Two electrons in an elliptic quantum dot

Two electrons in a trap with frequencies 1 and 2 have the relative Hamiltonian H = p² + ¼[x² + 4y²] + λ/r on ℝ², in oscillator units, with λ = 20. E₁ ≤ E₂ ≤ … are its triplet levels that are even in x and odd in y.

Bounds, including ρ, are rounded outwards (lower ones down, upper ones up). Gaps come from the printed numbers.

At λ = 0, the levels (i + ½) + 2(j + ½), with i even and j odd, begin with 3.5 at (0, 1), 5.5 at (2, 1), 7.5 at (0, 3), 7.5 at (4, 1), 9.5 at (2, 3), 9.5 at (6, 1), 11.5 at (0, 5), 11.5 at (4, 3), 11.5 at (8, 1) and 13.5 at (2, 5). The tangent 20/r ≥ 30/3.43 − 10r²/3.43³ takes 0.99124 off each squared trap frequency, leaving modes 0.0936 and 1.7346. So E₁ ≥ 11.395 from 8.7464 + 0.5 × 0.0936 + 1.5 × 1.7346 and E₂ ≥ 11.582 from 8.7464 + 2.5 × 0.0936 + 1.5 × 1.7346.

Trial functions are rᵏ sin lθ exp(−0.35r²), with θ the angle from the x axis and |l| ≤ k ≤ D. H sends rᵏ to (l² − k²)rᵏ⁻² + λrᵏ⁻¹ + (1.4k + 1.4)rᵏ + (0.51 − 0.75 cos²θ)rᵏ⁺², and between l = 1, 3 and 5, cos²θ has diagonal 1/4, 1/2, 1/2 and couplings 1/4 and 1/4.

Levels rise with λ, and if Eₙ₊₁ ≥ ρ, a state with mean η < ρ and variance σ² proves Eₙ ≥ η − σ²/(ρ − η). So start from E₁₀ ≥ 13.5, and raise λ while the Ritz value of E₉ (D = 28) stays under that.
λ | Ritz values just below η | η − σ²/(ρ − η) | from here on
3.5 | 10.71, 11.07, 12.59, 12.80 | 13.4479 − (1.6×10⁻⁸)/(13.5 − 13.4479) | E₉ ≥ 13.447
5 | 10.42, 11.22, 11.74, 13.05 | 13.3423 − (1.0×10⁻⁷)/(13.447 − 13.3423) | E₈ ≥ 13.342
5.5 | 9.66, 10.66, 11.39, 11.96 | 13.1989 − (5.3×10⁻⁸)/(13.342 − 13.1989) | E₇ ≥ 13.198
8 | 9.35, 10.62, 11.77, 12.22 | 13.0576 − (1.2×10⁻⁸)/(13.198 − 13.0576) | E₆ ≥ 13.057
10 | 8.91, 10.23, 11.39, 12.56 | 12.8706 − (1.0×10⁻⁸)/(13.057 − 12.8706) | E₅ ≥ 12.87
10.5 | 9.10, 10.44, 11.58 | 12.7421 − (1.7×10⁻⁹)/(12.87 − 12.7421) | E₄ ≥ 12.742
13 | 9.99, 11.43 | 12.5393 − (1.5×10⁻⁹)/(12.742 − 12.5393) | E₃ ≥ 12.539
16 | 10.98 | 12.4901 − (5.1×10⁻¹⁰)/(12.539 − 12.4901) | E₂ ≥ 12.49

At λ = 20, take ρ = 12.49. The same inequality, Temple's, now bounds E₁ from the unrounded η and σ². E₁'s gap is relative to its Coulomb shift 8.70.
D | functions | E₁ | σ² for E₁ | gap | time
4 | 6 | ≤ 13.283 | 2.5 | – | 5 ms
6 | 12 | ≤ 12.524 | 1.2 | – | 7 ms
8 | 20 | [10.31, 12.28] | 0.42 | 23% | 10 ms
12 | 42 | [12.143, 12.206] | 0.018 | 0.72% | 20 ms
16 | 72 | [12.20317, 12.20401] | 0.00024 | 0.0097% | 30 ms
24 | 156 | [12.203995701, 12.203995733] | 8.9×10⁻⁹ | 3.7×10⁻⁷% | 70 ms
Neither 5.5 nor 11.582 could have served as Temple's ρ for E₁. E₁'s trial state has weights 0.1635, 0.5089, 0.2556, 0.0611, 0.0095, 0.0011, 0.0001 in l = 1, 3, 5, 7, 9, 11, 13, and under 0.0001 in each other l.